Lowest energy at 5/2 flux quanta per cell in a rectangular lattice with plane group pg

A spinless charge in the infinite plane has H = (−i∇ − A)² + V, with

V = 0.1 C₁ − 0.2 C₂ + 0.2 C₃
C₁ = cos x
C₂ = sin x cos y
C₃ = cos x sin 2y

The coordinates are the phases bᵢ·r of the cell's reciprocal basis, so ∇² = ∂x² + 0.75∂y², with energies in units of ħ²b₁²/2m. Reciprocal vectors G = (h, j) have integer entries, and |G|² = h² + 0.75j². Lengths are in units of 1/b₁. The field B = curl A is uniform, and B times the cell's area is 2π × 5/2. Bound the bottom E₀ of the spectrum.

Bounds are rounded outwards (lower ones down, upper ones up) unless marked ≈, and the factors exp(−X/2) and √(1 − exp(−X)) below are rounded up. Percentages come from the printed numbers.

The cell's area is 4π²/√0.75, so B ≈ 0.344581, and without V the Landau levels are (2n + 1)B. Term by term V ≥ −(0.1×1 + 0.2×1 + 0.2×1) = −0.5, and subdividing the cell proves V ≥ v = −0.335. Hence E₀ ≥ B + v ≥ 0.0095. By the diamagnetic inequality, E₀ is also at least its value with no field, which plane waves put above −0.0132. To mix the two, let K = (−i∇ − A)² ≥ B and write H = 0.8K + (0.2K + V). The bracket is at least the bottom of −0.2∇² + V, which plane waves put above −0.0603. So E₀ ≥ 0.8B − 0.0603 ≥ 0.2153, better than either.

Let P project on the lowest Landau level. It turns a wave exp(iG·r) into exp(−X/2) times a unitary, with X = |G|²/2B. These are the waves of V and V²:

wave | G² | sum of coefficients' sizes ≤ | X | exp(−X/2) ≤
C₁ | 1 | 1 | 1.451 | 0.485
C₂ | 1.75 | 1 | 2.54 | 0.281
C₃ | 4 | 1 | 5.804 | 0.055
C₄ = cos 2y | 3 | 1 | 4.35 | 0.114
C₅ = sin 2y | 3 | 1 | 4.35 | 0.114
C₆ = cos 2x | 4 | 1 | 5.804 | 0.055
C₇ = sin 2x sin y | 4.75 | 1 | 6.89 | 0.032
C₈ = sin 2x cos y | 4.75 | 1 | 6.89 | 0.032
C₉ = cos 2x cos 2y | 7 | 1 | 10.2 | 0.007
C₁₀ = cos 2x sin 2y | 7 | 1 | 10.2 | 0.007
C₁₁ = sin 2x sin 3y | 10.75 | 1 | 15.6 | 0.001
C₁₂ = cos 4y | 12 | 1 | 17.4 | 0.001
C₁₃ = cos 2x cos 4y | 16 | 1 | 23.2 | 0.001

So ‖PVP‖ ≤ 0.1×0.485 + 0.2×0.281 + 0.2×0.055 = 0.1157. Each wave leaks out of the level with amplitude √(1 − exp(−X)), so the squared coupling to higher levels is at most (0.1×0.876 + 0.2×0.96 + 0.2×0.999)² ≤ 0.2299. It's also at most ‖PV²P‖, and
V² = 0.025 + 0.01 C₄ + 0.02 C₅ + 0.005 C₆ − 0.02 C₇ − 0.02 C₈ − 0.01 C₉ + 0.02 C₁₀ − 0.02 C₁₁ − 0.01 C₁₂ − 0.01 C₁₃
makes that at most 0.025 + 0.01×0.114 + 0.02×0.114 + 0.005×0.055 + 0.02×0.032 + 0.02×0.032 + 0.01×0.007 + 0.02×0.007 + 0.02×0.001 + 0.01×0.001 + 0.01×0.001 ≤ 0.0303. The two blocks of H are at least B − 0.1157 ≥ 0.22888 and 3B + v ≥ 0.69874. The 2×2 matrix with that diagonal and squared coupling 0.0303 gives E₀ ≥ 0.1714, which is no improvement. From above, the level's Gaussian state damps each wave by exp(−X). Centred at (5/6, 0)π, where C₁ ≈ −0.87, C₂ ≈ 0.50 and C₃ ≈ 0, it gives E₀ ≤ 0.3164.

The unitaries for (1, 0) and (0, 1) commute up to exp(±2πi × 2/5), so they reduce to 5×5 clock and shift matrices, times phases exp(iθ₁) and exp(iθ₂). Now let P keep N levels. At each θ, Ritz's method gives an upper bound. Any E < (2N + 1)B + v is a lower one if no eigenvalue falls below it on subtracting [PV²P − (PVP)²]/[(2N + 1)B + v − E] (Schur). The best state's energy is stationary in θ, so a grid of half-spacing δ misses it by at most ½Σ|V(G)|(|h| + |j|)²δ² ≈ 1.35δ², an allowance that the lower bounds include.

N | (2N + 1)B + v | E₀ ≥ | E₀ ≤ | width/(B − E₀) | allowance for θ | time
1 | 0.70 | 0.2354 | 0.2808 | 63% | 0.00018 | 1.2 s
2 | 1.39 | 0.2617 | 0.2792 | 24% | 0.00018 | 1.3 s
4 | 2.77 | 0.2702 | 0.2757 | 7.6% | 0.00018 | 2.3 s
8 | 5.52 | 0.27173 | 0.27226 | 0.73% | 0.00018 | 3.0 s
20 | 13.79 | 0.27181 | 0.27201 | 0.28% | 0.00018 | 13 s

So 0.27181 ≤ E₀ ≤ 0.27201, and the lattice lowers the energy by between 0.07257 and 0.07278. The table's percentages take B − E₀ as 0.07257. The lowest level's upper bound alone finds 88% of the proved 0.07257. At other fields:

flux quanta | B | E₀ | B − E₀
0 | 0 | [−0.0132, −0.0131] | [0.0131, 0.0132]
2 | 0.27566 | [0.2086, 0.2088] | [0.0668, 0.0671]
5/2 | 0.344581 | [0.27181, 0.27201] | [0.07257, 0.07278]
6 | 0.82699 | [0.7051, 0.7053] | [0.1216, 0.1219]